Completing the square for an octic potential in five dimensions

(a) A particle in five dimensions has H = −∇² + V with V = 4r⁸ (ħ²/2m = 1). E₀ is its lowest energy with angular momentum ℓ = 1. Bound E₀ from below by factorizing H, and from above by a trial state.
(b) As in (a), with ℓ = 3.

Bounds are rounded outwards (lower ones down, upper ones up). Gaps, and the percentages by which bounds miss, come from the rounded numbers as printed.

(a) Writing ψ = rYf(r), with Y a spherical harmonic, makes f a radial function in 7 dimensions, with ∇²f = f″ + 6f′/r and weight r⁶.

For real W(r), integrating ‖f′ + Wf‖² by parts gives H = A†A + U, with A = d/dr + W and U = V + div W − W², where div W = W′ + 6W/r (it is enough to treat f that vanish near r = 0). As A†A ≥ 0, E₀ ≥ inf U, and a number lies under U if the difference can be written with no negative term.

With W = ar, U = 4r⁸ − a²r² + 7a, and inf U is largest near a = 3.69. For W = 4r,
  div W = 28 and W² = 16r²
  U = 4r⁸ − 16r² + 28
  U − 16 = 4r⁸ − 16r² + 12 = (r² − 1)²(4r⁴ + 8r² + 12) ≥ 0
so E₀ ≥ 16.

Upper bound. The mean energy of any trial state is at least E₀. The state f = e^(−ar²/2) has ⟨rⁿ⁺²⟩/⟨rⁿ⟩ = (n + 7)/(2a), and kinetic energy 7a/2. So ⟨H⟩ = 7a/2 + 9009/(4a⁴), which has a minimum near a = 4.81, and a = 5 gives E₀ ≤ 35/2 + 9009/2500 = 52759/2500 < 21.2.

So 16.0 ≤ E₀ ≤ 21.2, a gap of 26% of the height above the bottom of the well. Numerically (uncertified) E₀ ≈ 20.01. On the same scale the lower bound misses it by 20%, and the upper by 5.9%. In the numerical state, ⟨A†A⟩ makes up 18% of E₀ − 16 and ⟨U − 16⟩ the other 82%.

(b) Writing ψ = r³Yf(r), with Y a spherical harmonic, makes f a radial function in 11 dimensions, with ∇²f = f″ + 10f′/r and weight r¹⁰.

For real W(r), integrating ‖f′ + Wf‖² by parts gives H = A†A + U, with A = d/dr + W and U = V + div W − W², where div W = W′ + 10W/r (it is enough to treat f that vanish near r = 0).

With W = ar, U = 4r⁸ − a²r² + 11a, and inf U is largest near a = 4.84. For W = 5r,
  div W = 55 and W² = 25r²
  U = 4r⁸ − 25r² + 55
  U − 166/5 = 4r⁸ − 25r² + 109/5 = 4(r⁴ − 4/3)² + (32/3)(r² − 75/64)² + 233/5760 ≥ 0
so E₀ ≥ 166/5 = 33.2.

Upper bound. Take f = φ = r^(5/2) e^(−4r²), so that f′/φ = 5/(2r) − 8r. Averaging over the normalized φ², ⟨rⁿ⁺²⟩/⟨rⁿ⟩ = (n + 16)/16, so ⟨1/r²⟩ = 8/7, ⟨r²⟩ = 1 and ⟨r⁸⟩ = 495/256. Then
  kinetic = ⟨64r² − 40 + 25/(4r²)⟩ = 64 − 40 + 50/7 = 218/7
  potential = ⟨4r⁸⟩ = 495/64
and E₀ ≤ 218/7 + 495/64 = 17417/448 < 38.9.

So 33.2 ≤ E₀ ≤ 38.9, a gap of 15% of the height above the bottom of the well. Numerically (uncertified) E₀ ≈ 38.52. On the same scale the lower bound misses it by 14%, and the upper by 0.99%. In the numerical state, ⟨A†A⟩ makes up 20% of E₀ − 166/5 and ⟨U − 166/5⟩ the other 80%.